Barta's bound for the XXZ model on a 20-site fragment of the honeycomb lattice

For 20 spins 1/2, H = Σ (SᵢˣSⱼˣ + SᵢʸSⱼʸ + 2 SᵢᶻSⱼᶻ) over 22 bonds: 1–2, 1–6, 2–7, 3–4, 3–8, 4–9, 5–6, 6–11, 7–8, 7–12, 8–13, 9–10, 9–14, 11–12, 11–15, 12–16, 13–14, 13–17, 14–18, 15–19, 16–17, 18–20. Bound the lowest energy E with total Sᶻ = 0, and the step from E to the lowest energy with Sᶻ = 1.

Bounds are rounded outwards (lower ones down, upper ones up) unless marked “about”, and the stars' minima are rounded down. Errors and the step's range come from the printed bounds.

Rotating the sublattice {1,3,5,7,9,11,13,16,18,19} by π about z (Marshall) makes every exchange element −1/2, so E ≥ min Hψ/ψ for any ψ > 0 on the 184,756 configurations with 10 spins down. If a counts antiparallel bonds, ψ = 1 has Hψ/ψ = 11 − 1.5a. As a is at most 22 and averages 22×2×10×10/(20×19) = 220/19, −22 ≤ E ≤ −6.368.

Take ψ = tᵃ with t = 1.53. Exchanging an antiparallel bond's spins adds −½t^(the change in a) to the diagonal energy. The worst configuration at 11 of the 21 values of a:
a | configurations | down spins of the worst | Hψ/ψ
22 | 2 | {1,3,5,7,9,11,13,16,18,19} | −11 − ½(2t⁻¹ + 5t⁻² + 8t⁻³ + 7t⁻⁴) ≥ −14.478
20 | 24 | {2,3,5,7,9,11,13,16,18,19} | −9 − ½(t² + 1 + 2t⁻¹ + 6t⁻² + 6t⁻³ + 4t⁻⁴) ≥ −13.809
18 | 636 | {1,3,5,7,9,12,13,16,18,19} | −7 − ½(t⁴ + t + 2 + 3t⁻¹ + 4t⁻² + 4t⁻³ + 3t⁻⁴) ≥ −14.172
16 | 5100 | {1,3,6,8,9,11,13,16,18,19} | −5 − ½(t⁴ + 2t² + 2 + 5t⁻¹ + 3t⁻² + 2t⁻³ + t⁻⁴) ≥ −13.727
14 | 18,780 | {1,3,5,7,9,12,14,16,18,19} | −3 − ½(2t⁴ + t² + 2t + 3 + 4t⁻¹ + 2t⁻²) ≥ −14.415
12 | 30,836 | {2,3,5,7,9,12,14,16,18,19} | −1 − ½(2t⁴ + 4t² + 2t + 1 + 2t⁻¹ + t⁻²) ≥ −14.059
10 | 25,612 | {2,4,5,7,9,12,14,16,18,19} | 1 − ½(3t⁴ + 5t² + 2t) ≥ −14.602
8 | 9924 | {1,2,7,9,10,12,14,16,18,19} | 3 − ½(3t⁴ + 2t³ + t² + 2t) ≥ −11.502
6 | 1528 | {3,4,5,6,8,11,13,15,17,19} | 5 − ½(3t⁴ + 2t³ + t²) ≥ −7.972
4 | 88 | {1…10} | 7 − ½(4t⁴) ≥ −3.960
2 | 2 | {1,2,5,6,7,11,12,15,16,19} | 9 − ½(t⁴ + t²) ≥ 5.089
The other values of a give at least −14.021, so E ≥ −14.602. Raising t worsens the row a = 10, and lowering it a = 22. Numerically, those values of a hold 0.0025% and 39% of the true state's weight.

For comparison, a star of d bonds with Sᶻ = m has its lowest level at −Δ/4 − ½√((d+1)²/4 + (Δ² − 1)m²) if |m| ≤ (d − 1)/2, where Δ = 2 is the zz coupling. Its polarized states, at Δd/4, lie higher. H is the sum of the stars of 1, 2 and 3 bonds around {1,3,5,7,9,11,13,16,18,19}, with the minima −0.5 − 2/4, −0.5 − ½√(1.5² + 3×0.5²) and −0.5 − ½√(2² + 3×1²), so E ≥ −2×1 − 4×1.367 − 4×1.823 = −14.76.

The eigenvector certifies −13.07062 ≤ E ≤ −13.07061. Barta's and Rayleigh's bounds, each optimized, with parameters counted after symmetry and errors relative to that upper end:
  tᵃ (1 parameter, 0.3 s): −14.498 (11%) and −12.139 (7.1%)
  a factor per bond (12 parameters, 0.6 s): −14.127 (8.1%) and −12.444 (4.8%)
  + pairs at distance 2 (28 parameters, 3 s): −13.753 (5.2%) and −12.598 (3.6%)
  + all pairs (90 parameters, 21 s): −13.318 (1.9%) and −12.964 (0.82%)
Rayleigh's best t is about 2.436, and at its unrounded value Barta's bound is about −69.7.

With 9 spins down, such functions give [−12.775, −12.305]. So by them alone the step lies between −12.775 + 12.964 = 0.189 and −12.305 + 13.318 = 1.013. That sector's eigenvector certifies [−12.37028, −12.37027], and the two eigenvectors narrow the difference to [0.70033, 0.70035].